A ground-state bootstrap for the chain with the chiral three-spin term XXZ in a field

Each site n ∈ ℤ has a spin ½, with Pauli matrices Xₙ, Yₙ, Zₙ, and

H = Σₙ [XₙXₙ₊₁Zₙ₊₂ − 2 Zₙ].

Without a trial state, bound ⟨Zₙ⟩ and the energy per site, e, in every translation-invariant ground state.

Bounds are rounded outwards (lower ones down, upper ones up). Widths and percentages come from the printed bounds.

A ground state is stationary and no local operator A can lower its energy, so ⟨[H, A]⟩ = 0 and ⟨A†[H, A]⟩ ≥ 0. Here

[H, Xₙ] = 2i(−2Yₙ + Xₙ₋₂Xₙ₋₁Yₙ),
[H, Yₙ] = 2i(2Xₙ − Xₙ₋₂Xₙ₋₁Xₙ + Xₙ₋₁ZₙZₙ₊₁ + ZₙXₙ₊₁Zₙ₊₂),
[H, Zₙ] = 2i(−Xₙ₋₁YₙZₙ₊₁ − YₙXₙ₊₁Zₙ₊₂).

A semidefinite program over locally translation-invariant density matrices on four spins gives only ⟨Zₙ⟩ ≥ −1. Each line adds one equation, or the real part of one inequality, rescaled and with its strings translated to the origin. It was picked for its gain and brevity, from up to 12 violated ones tried at that step. Its value at the previous optimum and the program's new bound follow. Any last steps that gained almost nothing are left out.
- A = X₁X₂ + iY₁X₂ − Y₁Y₂: ⟨10Z₁ + X₁X₂ − 4Z₁Z₂ − 3X₁X₂Z₃ − X₁X₂Z₄ + X₁X₂Z₃Z₄⟩ ≥ 4 (was −14.00), and now ⟨Zₙ⟩ ≥ −0.036.
- A = X₂ + 2Z₁X₂ + 2iZ₁Y₂: ⟨10Z₁ + 8Z₁Z₂ − 9X₁X₂Z₃⟩ ≥ 16 (was −3.33), and now ⟨Zₙ⟩ ≥ 0.495.
- A = Z₁X₂ + iZ₁Y₂: ⟨2Z₁ − X₁X₂Z₃⟩ ≥ 2 (was 1.58), and now ⟨Zₙ⟩ ≥ 0.777.
- A = Z₁Y₂X₃: ⟨Y₁Z₂Y₃ + 2Z₁X₂X₃ − 2Z₁Y₂Y₃ + Z₁Z₂Z₄⟩ = 0 (was −1.00), and now ⟨Zₙ⟩ ≥ 0.832.

Starting afresh from ⟨Zₙ⟩ ≤ 1:
- A = Z₁Y₂X₃: ⟨Y₁Z₂Y₃ + 2Z₁X₂X₃ − 2Z₁Y₂Y₃ + Z₁Z₂Z₄⟩ = 0 (was 1.00), and now ⟨Zₙ⟩ ≤ 0.953.
- A = Z₁Y₂X₄: ⟨Z₁X₂X₄ − Z₁Y₂Y₄⟩ = 0 (was 0.13), and now ⟨Zₙ⟩ ≤ 0.950.

Starting afresh from e ≤ 2.122:
- A = X₁X₂ + 2iY₁X₂ − Y₁Y₂: ⟨16Z₁ + 2X₁X₂ − 8Z₁Z₂ − 6X₁X₂Z₃ − X₁X₂Z₄ + 2X₁X₂Z₃Z₄⟩ ≥ 8 (was −25.18), and now e ≤ 0.001.
- A = X₂ + 2Z₁X₂ + 2iZ₁Y₂: ⟨10Z₁ + 8Z₁Z₂ − 9X₁X₂Z₃⟩ ≥ 16 (was −8.00), and now e ≤ −1.831.
- A = Z₁X₂ + iZ₁Y₂: ⟨2Z₁ − X₁X₂Z₃⟩ ≥ 2 (was 1.83), and now e ≤ −1.999.

The state may be averaged over complex conjugation and over the Pauli strings that commute with H, which settles many equations. With the remaining ones that fit the window (for single strings A within it), and the inequalities of all A on k adjacent spins, the bounds are as follows. Widths are those of e, relative to the estimate |e| ≈ 2.1166 from the trial state below.

spins | k | equations | ⟨Zₙ⟩ | e | width / |e| | time
3 | 1 | 0 | 0.247 to 1 | −2.155 to −1.443 | 34% | 0.08 s
4 | 2 | 4 | 0.890 to 0.950 | −2.122 to −2.042 | 3.8% | 0.1 s
5 | 3 | 18 | 0.9480 to 0.9492 | −2.1167 to −2.1149 | 0.085% | 0.7 s
6 | 3 | 77 | 0.94822 to 0.94907 | −2.1167 to −2.1150 | 0.080% | 7 s

A matrix-product state of bond dimension 16 has ⟨Zₙ⟩ = 0.94897 and proves e ≤ −2.1166. On six spins:

conditions | ⟨Zₙ⟩
equations only | −0.950 to 0.94907
equations, k = 1 | 0.848 to 0.94907
equations, k = 2 | 0.916 to 0.94907
equations, k = 3 | 0.94822 to 0.94907
e ≤ −2.1166 only | 0.9483 to 0.9496
equations, k = 3, e ≤ −2.1166 | 0.94895 to 0.94898

The interval from commutators, of width 0.00085, is 1.5 times narrower than the one from the trial energy, of width 0.0013. Without a trial state, the best bounds are 0.94822 ≤ ⟨Zₙ⟩ ≤ 0.94907 and −2.1167 ≤ e ≤ −2.1150. They come from the first table's row for six spins. The programs' certificates are not printed.